A three-state model of the double occupancy of S4 in thiazolo[5,4-d]thiazole, bounded by hand

Thiazolo[5,4-d]thiazole, C₄H₂N₂S₂, has the SMILES c1nc2scnc2s1, whose order numbers its heavy atoms. It is held planar, with these (y, z) in Å and their images under (y, z) → (−y, −z): C1 (−0.23, 2.16), N2 (−1.23, 1.31), C3 (−0.69, 0.05), S4 (−1.36, −1.51). Hydrogens lie on the outer bisectors, with C–H = 1.09 Å. Take the Coulomb Hamiltonian Ĥ of 10 π electrons (62 more are frozen) in 8 orbitals: π₁² π₂² π₃² π₄² π₅² of Hartree–Fock (RHF) in cc-pVDZ, and the 3 virtual π combinations closest to the STO-3G space. A is the double occupancy of S4, n↑n↓ in its atomic π orbital, averaged over its C₂h images. Atomic orbitals are the valence STO-3G functions, projected on the active orbitals and Löwdin-orthogonalized.

Keep only the RHF determinant Φ and the normalized parts π₅² → π₆² of ĤΦ and π₃ → π₆ of AΦ. In that order, rounding defines a finite model. With rows separated by semicolons, the energy above Φ's, in 0.01 Eh, is
H = [0, 6, 0; 6, 57, 1; 0, 1, 42],
and A = 0.7308 + 0.01B, with
B = [0, 0, 20; 0, 9, −1; 20, −1, −16].
Enclose ⟨B⟩ in the lowest eigenvector ψ of H, whose eigenvalue is E₀. Bounds are rounded outwards.

The bounds on s² and 2sΔ, and the second proof's energy U, are rounded up before they are used. Widths and the percentage come from the printed numbers.

Without its first row and column, H has Gershgorin discs that start at 57 − 1 = 56 and 42 − 1 = 41. By interlacing, its second eigenvalue is at least β = 41. The discs of B give −37 ≤ B ≤ 20. A trial vector with mean energy U and variance σ² is within an angle of ψ whose sine s obeys s² ≤ σ²/(σ² + (β − U)²). If B has mean b and variance Δ² in it, splitting ψ along and across it gives b − 2sΔ − s²(b + 37) ≤ ⟨B⟩ ≤ b + 2sΔ + s²(20 − b).

Φ itself has U = b = 0, σ² = 6² = 36 and Δ² = 20² = 400. So s² ≤ 36/(36 + 41²) ≈ 0.0210, 2sΔ ≤ 5.80, and ⟨B⟩ lies in [−7, 7].

First-order perturbation theory gives (1, −6/57, 0/42), and 20 times that rounds to v = (20, −2, 0). Then v·v = 404, Hv = (−12, 6, −2) and Bv = (0, −18, 402), so U = −252/404 ≈ −0.6237624, σ² = 184/404 − U² ≈ 0.066366, b = 36/404 ≈ 0.089 and Δ² = 161928/404 − b² ≈ 400.8. So s² ≤ 0.066366/(0.066366 + 41.624²) ≈ 3.84×10⁻⁵, 2sΔ ≤ 0.249, and ⟨B⟩ lies in [−0.17, 0.34].

Correcting each entry but the first by its residual over H_ii − U gives (20, −2 − 4.8/57.6, 2/42.6), and 25 times that rounds to v = (500, −52, 1). Then v·v = 252705, Hv = (−312, 37, −10) and Bv = (20, −469, 10036), so U = −157934/252705 ≈ −0.624973784, σ² = 98813/252705 − U² ≈ 0.00042892, b = 44424/252705 ≈ 0.176 and Δ² = 100941657/252705 − b² ≈ 399.4. So s² ≤ 0.00042892/(0.00042892 + 41.625²) ≈ 2.48×10⁻⁷, 2sΔ ≤ 0.0200, and ⟨B⟩ lies in [0.155, 0.196].

A second proof needs no gap. If H + λB − L is positive, its mean in ψ gives λ⟨B⟩ ≥ L − E₀ ≥ L − U, with U = −0.62497 from the last v. Each L is just under the lowest eigenvalue of H + λB, found numerically, at the best of 12 round λ of each sign. For λ = 0.002 and L = −0.62464 that matrix is [0.62464, 6, 0.04; 6, 57.64264, 0.998; 0.04, 0.998, 42.59264]. Eliminating from the last row up, exactly but shown rounded, leaves [0.624602, 5.999063; 5.999063, 57.619256], and finally 0.624602 − 5.999063²/57.619256 ≈ 6×10⁻⁶. All pivots are positive, so ⟨B⟩ ≥ (−0.62464 + 0.62497)/0.002 = 0.165.

For λ = −0.001 and L = −0.62519 that matrix is [0.62519, 6, −0.02; 6, 57.61619, 1.001; −0.02, 1.001, 42.64119]. Eliminating from the last row up, exactly but shown rounded, leaves [0.625181, 6.000469; 6.000469, 57.592692], and finally 0.625181 − 6.000469²/57.592692 ≈ 3×10⁻⁶. All pivots are positive, so ⟨B⟩ ≤ (−0.62519 + 0.62497)/(−0.001) = 0.22.

The first proof's best interval is 1.3 times narrower than the second's. Together they put ⟨B⟩ in [0.165, 0.196], and this model's ⟨A⟩ in [0.73245, 0.73276]. Diagonalization (uncertified) gives E₀ = −0.62498, a second eigenvalue of 41.9 against β = 41, and ⟨B⟩ = 0.194, of whose size the width is 16%. With all ¹Ag states of these orbitals, ⟨A⟩ would be 0.730; the bounds cover neither the truncation nor the rounding.